Li²⁺ in a spherical cavity with a harmonic potential and a Neumann wall: local-energy bounds

In atomic units, H = −½∇² − 3/r + 0.125r² acts in the 3D continuum region r < 3, with ∂ψ/∂r = 0 at r = 3. Bound E, the lowest level with ℓ = 2, from both sides. Levels are counted within that sector.

Bounds are rounded outwards (lower ones down, upper ones up). Gaps come from the printed numbers.

Put r = 3x and write the radial function as r² f(x). On 0 < x < 1,
  Hf = [−4x f″ − 24f′ − (72 − 81x³)f]/(72x).
The boundary condition is f′(1) = −2f(1). If f > 0 inside, E lies between the extremes of the local energy e = Hf/f (Barta). For e to stay finite, f needs f′(0) = −3f(0) (the cusp).

For f = a₀ + a₁x + a₂x² that means 3a₀ + a₁ = 0 and 2a₀ + 3a₁ + 4a₂ = 0, so f = 4 − 12x + 7x². It has a zero between 0 and 1/2, since f(1/2) = −1/4, and gives no bound.

Degree 5 allows:
  f = 27 − 81x + 102x² − 66x³ + 22x⁴ − 3x⁵,
  f′ = −81 + 204x − 198x² + 88x³ − 15x⁴,
  f″ = 204 − 396x + 264x² − 60x³,
  72x·Hf = 120x − 1008x² + 3771x³ − 7545x⁴ + 8478x⁵ − 5346x⁶ + 1782x⁷ − 243x⁸,
  e = (40 − 336x + 1257x² − 2515x³ + 2826x⁴ − 1782x⁵ + 594x⁶ − 81x⁷)/(648 − 1944x + 2448x² − 1584x³ + 528x⁴ − 72x⁵).
Expand both polynomials in x^j(1 − x)^(7 − j):
j | numerator | denominator | ratio
0 | 40 | 648 | 0.062
1 | −56 | 2592 | −0.022
2 | 81 | 4392 | 0.018
3 | 130 | 4176 | 0.031
4 | 16 | 2472 | 0.006
5 | −24 | 936 | −0.026
6 | −3 | 216 | −0.014
7 | 3 | 24 | 0.125
The denominators are positive, so f has no other zero and e is a weighted mean of the ratios. Rows 5 and 7 prove −0.026 ≤ E ≤ 0.125. Subdivision sharpens that to 0.004 ≤ E ≤ 0.125, with e least near x = 0.74.

Degree 8 does better:
  f = 224 − 672x + 856x² − 623x³ + 400x⁴ − 347x⁵ + 262x⁶ − 112x⁷ + 20x⁸,
  f′ = −672 + 1712x − 1869x² + 1600x³ − 1735x⁴ + 1572x⁵ − 784x⁶ + 160x⁷,
  f″ = 1712 − 3738x + 4800x² − 6940x³ + 7860x⁴ − 4704x⁵ + 1120x⁶,
  72x·Hf = 448x − 1824x² + 5400x³ − 13832x⁴ + 25152x⁵ − 31695x⁶ + 32144x⁷ − 29547x⁸ + 21222x⁹ − 9072x¹⁰ + 1620x¹¹,
  e = (448 − 1824x + 5400x² − 13832x³ + 25152x⁴ − 31695x⁵ + 32144x⁶ − 29547x⁷ + 21222x⁸ − 9072x⁹ + 1620x¹⁰)/(16128 − 48384x + 61632x² − 44856x³ + 28800x⁴ − 24984x⁵ + 18864x⁶ − 8064x⁷ + 1440x⁸).
Expand both polynomials in x^j(1 − x)^(10 − j):
j | numerator | denominator | ratio
0 | 448 | 16128 | 0.02778
1 | 2656 | 112896 | 0.02353
2 | 9144 | 351936 | 0.02598
3 | 17464 | 641736 | 0.02721
4 | 20392 | 763128 | 0.02672
5 | 14217 | 625104 | 0.02274
6 | 9085 | 360720 | 0.02519
7 | 3943 | 146088 | 0.02699
8 | 999 | 40248 | 0.02482
9 | 184 | 6912 | 0.02662
10 | 16 | 576 | 0.02778
Rows 5 and 0 prove 0.02274 ≤ E ≤ 0.02778. Subdivision sharpens that to 0.02535 ≤ E ≤ 0.02778, with e least near x = 0.64.

The next level in the sector is Δ ≈ 1.47 higher. Polynomials fitted to flatten e about a numerical solution's energy, checked exactly, give:
degree | lower | upper | gap/Δ | seconds
4 | −0.02 | 0.11 | 0.088 | 0.007
6 | 0.018 | 0.035 | 0.012 | 0.01
8 | 0.02587 | 0.02614 | 1.8e-4 | 0.02
10 | 0.0260058 | 0.0260084 | 1.8e-6 | 0.04
13 | 0.0260071027 | 0.0260071111 | 5.7e-9 | 0.02

At E ≈ 0.02601 the eigenfunction's series begins 1 − 3x + 3.82x² − 2.81x³ + 1.92x⁴ − 1.88x⁵, and f/224 begins 1 − 3x + 3.82x² − 2.78x³ + 1.79x⁴ − 1.55x⁵. The printed f of degree 8 has ⟨r⟩ ≈ 2.197, against 2.196 for the eigenfunction (both uncertified). Its bounds are 0.0017 Δ apart, while its mean energy is only 1.2e-7 Δ above E (from unrounded values).

Local-energy bounds on the same level as the outer wall moves:
outer wall's r | lower | upper
2.1 | −0.1742 | −0.1741
2.7 | −0.0724 | −0.0723
3 | 0.0260 | 0.0261
3.9 | 0.2620 | 0.2621
The level crosses zero between r = 2.7 and 3.
Enlarging the cavity from 2.1 to 2.7 raises the level, which couldn't happen with ψ = 0 on that wall.